Bounds on the charge dispersion of a superconducting island with Josephson energy −25 cos φ − 4 cos 2φ + 0.6 cos 6φ

A superconducting island has H = 4(n − g)² + V in units of its charging energy e²/2C, with V = −25 cos φ − 4 cos 2φ + 0.6 cos 6φ. The phase φ has period 2π, and n = −i d/dφ counts Cooper pairs, with no cut-off. The offset charge is g. V has a local minimum of −28.4 at φ = 0; a local maximum of 21.6 at φ = π. Bound the charge dispersion, Δ, which is the ground energy at g = ½ minus that at g = 0.

Bounds, including derived ones, are rounded outwards (lower ones down, upper ones up). Percentages and the relative width of Δ's interval come from the printed numbers.

Gauging g away makes ψ periodic at g = 0 and antiperiodic at g = ½. Let E₀ be the lowest periodic level, and E₊ and E₋ the lowest even and odd antiperiodic ones, so that Δ = min(E₊, E₋) − E₀. In z = cos φ, V = 19.2z⁶ − 28.8z⁴ + 2.8z² − 25z + 3.4. Each of these states has the sign of a known function G, so μₜ = ∫zᵗ Gψ dφ are moments of a positive measure (Handy and Bessis). Write (H − E)Gh = GR, with primes for d/dz. Then ∫GRψ = 0 for h = zᵗ is their recursion, and their Hankel minors are nonnegative.
For E₀, with G = 1 and μ₀ = 1:
  R = (4z² − 4)h″ + 4zh′ + (19.2z⁶ − 28.8z⁴ + 2.8z² − 25z + 3.4 − E)h
  19.2μₜ₊₆ − 28.8μₜ₊₄ + 2.8μₜ₊₂ − 25μₜ₊₁ + [0.2(20t² + 17) − E]μₜ − 4t(t − 1)μₜ₋₂ = 0
  μ₆ = (−17 + 5E + 125μ₁ − 14μ₂ + 144μ₄)/96
  μ₇ = (−37μ₁ + 5Eμ₁ + 125μ₂ − 14μ₃ + 144μ₅)/96
  μ₈ = (29 + 15E + 375μ₁ − 236μ₂ + 10Eμ₂ + 250μ₃ + 404μ₄)/192
  μ₄μ₆ − μ₅² = (−17μ₄ + 5Eμ₄ + 125μ₁μ₄ − 14μ₂μ₄ + 144μ₄² − 96μ₅²)/96 ≥ 0
For E₊, with G = cos(φ/2) and μ₀ = 1:
  R = (4z² − 4)h″ + (8z − 4)h′ + (19.2z⁶ − 28.8z⁴ + 2.8z² − 25z + 4.4 − E)h
  19.2μₜ₊₆ − 28.8μₜ₊₄ + 2.8μₜ₊₂ − 25μₜ₊₁ + [0.4(10t² + 10t + 11) − E]μₜ − 4tμₜ₋₁ − 4t(t − 1)μₜ₋₂ = 0
  μ₆ = (−22 + 5E + 125μ₁ − 14μ₂ + 144μ₄)/96
  μ₇ = (20 − 62μ₁ + 5Eμ₁ + 125μ₂ − 14μ₃ + 144μ₅)/96
  μ₈ = (14 + 15E + 455μ₁ − 326μ₂ + 10Eμ₂ + 250μ₃ + 404μ₄)/192
  μ₄μ₆ − μ₅² = (−22μ₄ + 5Eμ₄ + 125μ₁μ₄ − 14μ₂μ₄ + 144μ₄² − 96μ₅²)/96 ≥ 0
For E₋, with G = sin(φ/2) and μ₀ = 1:
  R = (4z² − 4)h″ + (8z + 4)h′ + (19.2z⁶ − 28.8z⁴ + 2.8z² − 25z + 4.4 − E)h
  19.2μₜ₊₆ − 28.8μₜ₊₄ + 2.8μₜ₊₂ − 25μₜ₊₁ + [0.4(10t² + 10t + 11) − E]μₜ + 4tμₜ₋₁ − 4t(t − 1)μₜ₋₂ = 0
  μ₆ = (−22 + 5E + 125μ₁ − 14μ₂ + 144μ₄)/96
  μ₇ = (−20 − 62μ₁ + 5Eμ₁ + 125μ₂ − 14μ₃ + 144μ₅)/96
  μ₈ = (14 + 15E + 295μ₁ − 326μ₂ + 10Eμ₂ + 250μ₃ + 404μ₄)/192
  μ₄μ₆ − μ₅² = (−22μ₄ + 5Eμ₄ + 125μ₁μ₄ − 14μ₂μ₄ + 144μ₄² − 96μ₅²)/96 ≥ 0

An h with R > 0 contradicts this, and so excludes E. For G = 1 and E = −20,
  h = −z⁴ − 10z³ − 5z² − 7.2z − 1.2
  h′ = −4z³ − 30z² − 10z − 7.2
  h″ = −12z² − 60z − 10
  R = −19.2z¹⁰ − 192z⁹ − 67.2z⁸ + 149.76z⁷ + 118.16z⁶ + 204.36z⁵ + 183.16z⁴ − 489.16z³ + 27.64z² + 72.72z + 11.92
R is positive for −1 < z < 1. Here h changes sign at z ≈ −0.181. Kept only where h < 0, so that hR < 0, the test function is a trial state of energy below E, so E₀ < −20.
For G = cos(φ/2) and E = −22,
  h = z² + 0.4
  h′ = 2z
  h″ = 2
  R = 19.2z⁸ − 21.12z⁶ − 8.72z⁴ − 25z³ + 51.52z² − 18z + 2.56
R is positive for −1 < z < 1, with minimum 0.43 at z ≈ 0.993. As h > 0 too, the local energy E + R/h exceeds E, and E₊ > −22 (Barta).
The table has the best bounds found as more moments are used, each with an exactly checked h. Diagonalization guides the search for E.

moments up to | E₀ | E₊ | E₋ | Δ | seconds
z⁶ | [−28.5, 21.7] | [−27.5, 22.9] | [−27.6, 22.7] | ≤ 51.2 | 0.08
z⁸ | [−22.2, −13.9] | [−21.5, −16.8] | [−11.5, 3.6] | ≤ 5.4 | 0.08
z¹⁰ | [−20.86, −20.13] | [−20.88, −20.13] | [−5.4, −4.0] | ≤ 0.73 | 0.09
z¹² | [−20.66, −20.33] | [−20.61, −20.39] | [−5.03, −4.38] | ≤ 0.27 | 0.1
z¹⁶ | [−20.49245, −20.49157] | [−20.49244, −20.49146] | [−4.7828, −4.7795] | ≤ 0.00099 | 0.2
z²⁰ | [−20.492022, −20.491996] | [−20.4919642, −20.491954] | [−4.781201, −4.781129] | [0.0000318, 0.0000680] | 0.3
z²⁴ | [−20.49200934, −20.49200918] | [−20.491959506, −20.491959427] | [−4.78116224, −4.78116198] | [0.000049674, 0.000049913] | 0.6
z²⁸ | [−20.4920092580, −20.4920092573] | [−20.4919594652, −20.4919594645] | [−4.7811621182, −4.7811621176] | [0.0000497921, 0.0000497935] | 0.7

The last interval for Δ has a width of 2.8×10⁻⁵ times its midpoint. At g = ½ the ground state is even about φ = 0 in this gauge, and the first excitation energy lies in [15.7107973463, 15.7107973476].

The same method gives Δ as the capacitance is scaled, with V and the unit of energy kept. The factors 2 and 3 were not tried, as diagonalization gives too small a Δ there. The semiclassical estimate is 2ω exp(−S)/√(eπ), where ω is a well's harmonic quantum and S the action under the barrier at ω/2 above the minimum.

factor | Δ | ω | S | estimate | against the nearer bound
0.5 | [0.0052396, 0.0052427] | 17.62 | 8.575 | 0.00228 | 56% below
1 | [0.0000497921, 0.0000497935] | 12.46 | 12.929 | 2.07×10⁻⁵ | 58% below